Handy–Bessis bounds for the well x⁸ − 0.25x⁷ + 0.25x⁶ + 0.5x

A particle on the whole line has H = p² + V, with V = x⁸ − 0.25x⁷ + 0.25x⁶ + 0.5x and ħ = 2m = 1. Bound the lowest level, E₀.

Bounds, including derived ones, are rounded outwards (lower ones down, upper ones up). Widths come from the printed numbers.

The lowest state has no node, so μₜ = ∫xᵗψ dx are the moments of a positive measure. For a test function h, (H − E)h = R with
  R = −h″ + (x⁸ − 0.25x⁷ + 0.25x⁶ + 0.5x − E)h.
At E = E₀, ∫Rψ dx = 0. Taking h = xᵗ gives
  μₜ₊₈ − 0.25μₜ₊₇ + 0.25μₜ₊₆ + 0.5μₜ₊₁ − Eμₜ − t(t − 1)μₜ₋₂ = 0
With μ₀ = 1, in terms of E, μ₁, μ₂, μ₃, μ₄, μ₆ and μ₇,
  μ₈ = E − 0.5μ₁ − 0.25μ₆ + 0.25μ₇
  μ₉ = (4E − 2μ₁ + 16Eμ₁ − 8μ₂ − μ₆ − 3μ₇)/16
  μ₁₀ = (128 − 12E + 6μ₁ + 16Eμ₁ − 8μ₂ + 64Eμ₂ − 32μ₃ + 3μ₆ − 7μ₇)/64
  μ₁₁ = (128 − 28E + 1550μ₁ − 48Eμ₁ + 24μ₂ + 64Eμ₂ − 32μ₃ + 256Eμ₃ − 128μ₄ + 7μ₆ + 5μ₇)/256

Their Hankel matrix must be positive. For instance,
  μ₆μ₈ − μ₇² = Eμ₆ − 0.5μ₁μ₆ − 0.25μ₆² + 0.25μ₆μ₇ − μ₇² ≥ 0
Where that fails, some h has R > 0, which the integral above forbids at E₀. At E = 0.6,
  h = x⁴ + x³ − 7x² − 3x + 15
  h″ = 12x² + 6x − 14
  R = x¹² + 0.75x¹¹ − 7x¹⁰ − x⁹ + 14x⁸ − 4.5x⁷ + 3.75x⁶ + 0.5x⁵ − 0.1x⁴ − 4.1x³ − 9.3x² + 3.3x + 5
R is positive, with minimum 0.84 at x ≈ −0.667. As h > 0 too, the local energy E + R/h exceeds E, and E₀ > 0.6 (Barta).
At E = 1.7,
  h = x⁶ − 14x⁴ + 65x² − 2x − 80
  h″ = 30x⁴ − 168x² + 130
  R = x¹⁴ − 0.25x¹³ − 13.75x¹² + 3.5x¹¹ + 61.5x¹⁰ − 18.25x⁹ − 63.25x⁸ + 20x⁷ − 21.7x⁶ − 7x⁵ − 6.2x⁴ + 32.5x³ + 56.5x² − 36.6x + 6
R is positive, with minimum 0.83 at x ≈ 0.269. Here h changes sign at x ≈ −1.34 and 1.43. Kept only where h < 0, so that hR < 0, the test function is a trial state of energy below E, so E₀ < 1.7.
At E = 1.37,
  h = x⁸ − 0.5x⁷ − 6x⁶ + 5x⁵ − 5x⁴ − 15x³ + 88x² + 14x − 133
  h″ = 56x⁶ − 21x⁵ − 180x⁴ + 100x³ − 60x² − 90x + 176
  R = x¹⁶ − 0.75x¹⁵ − 5.625x¹⁴ + 6.375x¹³ − 7.75x¹² − 12.5x¹¹ + 90.5x¹⁰ − 11.25x⁹ − 116.12x⁸ + 34.435x⁷ − 78.53x⁶ + 11.65x⁵ + 179.35x⁴ − 35.45x³ − 53.56x² + 4.32x + 6.21
R is positive, with minimum 0.77 at x ≈ 0.497. Here h changes sign at x ≈ −1.55 and 1.56, so E₀ < 1.37.
The table has the best bounds found as more moments are used, each with an exactly checked h. Diagonalization guides the search for E. The interval's width is relative to the first excitation energy, E₁ − E₀ ≈ 3.66.

moments up to | matrix size | E₀ | width | seconds
x⁸ | 5 | ≥ −0.3 | — | 0.02
x¹⁰ | 6 | ≥ −0.3 | — | 0.02
x¹² | 7 | ≥ 0.80 | — | 0.03
x¹⁴ | 8 | [1.16, 1.61] | 0.12 | 0.04
x¹⁶ | 9 | [1.16, 1.34] | 0.049 | 0.04
x²⁰ | 11 | [1.252, 1.296] | 0.012 | 0.07
x²⁴ | 13 | [1.255, 1.2648] | 0.0027 | 0.1
x²⁸ | 15 | [1.26303, 1.2645] | 4.0×10⁻⁴ | 0.2
x³² | 17 | [1.26314, 1.26338] | 6.6×10⁻⁵ | 0.2
x⁴⁰ | 21 | [1.2633046, 1.2633086] | 1.1×10⁻⁶ | 0.4

Any positive factor may multiply both the measure and the test function, which changes the recursion. With moments up to x¹⁴, and factors scaled to the diagonalized state's size:

factor | E₀ | width
exp(−0.4x²) | [1.12, 1.66] | 0.15
exp(−x²) | [0.93, 1.38] | 0.12
exp(−2x²) | [1.11, 1.57] | 0.13
exp(−0.3x⁴) | [0.93, 1.40] | 0.13
exp(−0.7x⁴) | [−60.2, 1.46] | 17
exp(−2x⁴) | ≤ 2.2 | —

None of these factors narrows the interval.

E₀ is concave in the coefficient of x⁸ in V, with slope ⟨x⁸⟩. The same method gives E₀ ≥ 1.2405332 at 0.9 and E₀ ≥ 1.2845 at 1.1. The chords to E₀ ≤ 1.2633086 at 1 put ⟨x⁸⟩ in [0.211, 0.228], and diagonalization gives 0.219.

Perturbation theory about the oscillator 4x², whose lowest state is exp(−x²), multiplies that state by 1 + h₁ + h₂ + …, with
  h₁ = (−525x + 1785x² + 210x³ − 1050x⁴ + 126x⁵ − 560x⁶ + 60x⁷ − 210x⁸)/6720
Its partial sums, of the terms as rounded, compare with the best bounds on E₀ as follows.

order | energy term | sum | (sum − nearer bound)/(E₁ − E₀)
0 and 1 | 47/32 ≈ 1.469 | 1.469 | 0.056
2 | ≈ −1.762 | −0.293 | −0.43
3 | ≈ 48.243 | 47.950 | 13

Let E* be the lowest level for V = x⁸ − 0.25x⁷ + 0.125x⁶ + 0.5x. With test functions h,
  R = −h″ + (x⁸ − 0.25x⁷ + 0.125x⁶ + 0.5x − E)h
  μₜ₊₈ − 0.25μₜ₊₇ + 0.125μₜ₊₆ + 0.5μₜ₊₁ − Eμₜ − t(t − 1)μₜ₋₂ = 0
  μ₈ = E − 0.5μ₁ − 0.125μ₆ + 0.25μ₇
  μ₉ = (8E − 4μ₁ + 32Eμ₁ − 16μ₂ − μ₆ − 2μ₇)/32
  μ₁₀ = (256 − 8E + 4μ₁ + 32Eμ₁ − 16μ₂ + 128Eμ₂ − 64μ₃ + μ₆ − 6μ₇)/128
At E = 1.1,
  h = x⁶ − x⁵ + x⁴ + 5x³ − 25x² − 6.4x + 45.2
  h″ = 30x⁴ − 20x³ + 12x² + 30x − 50
  R = x¹⁴ − 1.25x¹³ + 1.375x¹² + 4.625x¹¹ − 26.125x¹⁰ + 0.475x⁹ + 43.675x⁸ − 11.6x⁷ + 4.05x⁶ + 1.6x⁵ − 28.6x⁴ + 2x³ + 12.3x² − 0.36x + 0.28
R is positive, with minimum 0.28 at x ≈ 0.0146. Also h > 0, so E* > 1.1.
At E = 1.7,
  h = x⁶ − 14x⁴ + 66x² − 82
  h″ = 30x⁴ − 168x² + 132
  R = x¹⁴ − 0.25x¹³ − 13.875x¹² + 3.5x¹¹ + 64.25x¹⁰ − 16.5x⁹ − 73.75x⁸ + 21x⁷ − 11.95x⁶ − 7x⁵ − 6.2x⁴ + 33x³ + 55.8x² − 41x + 7.4
R is positive, with minimum 0.94 at x ≈ 0.298. Here h changes sign at x ≈ ±1.38, so E* < 1.7.
Moments up to x⁴⁰ put E* in [1.2404673, 1.2404717], and E* − E₀ in [−0.0228413, −0.0228329].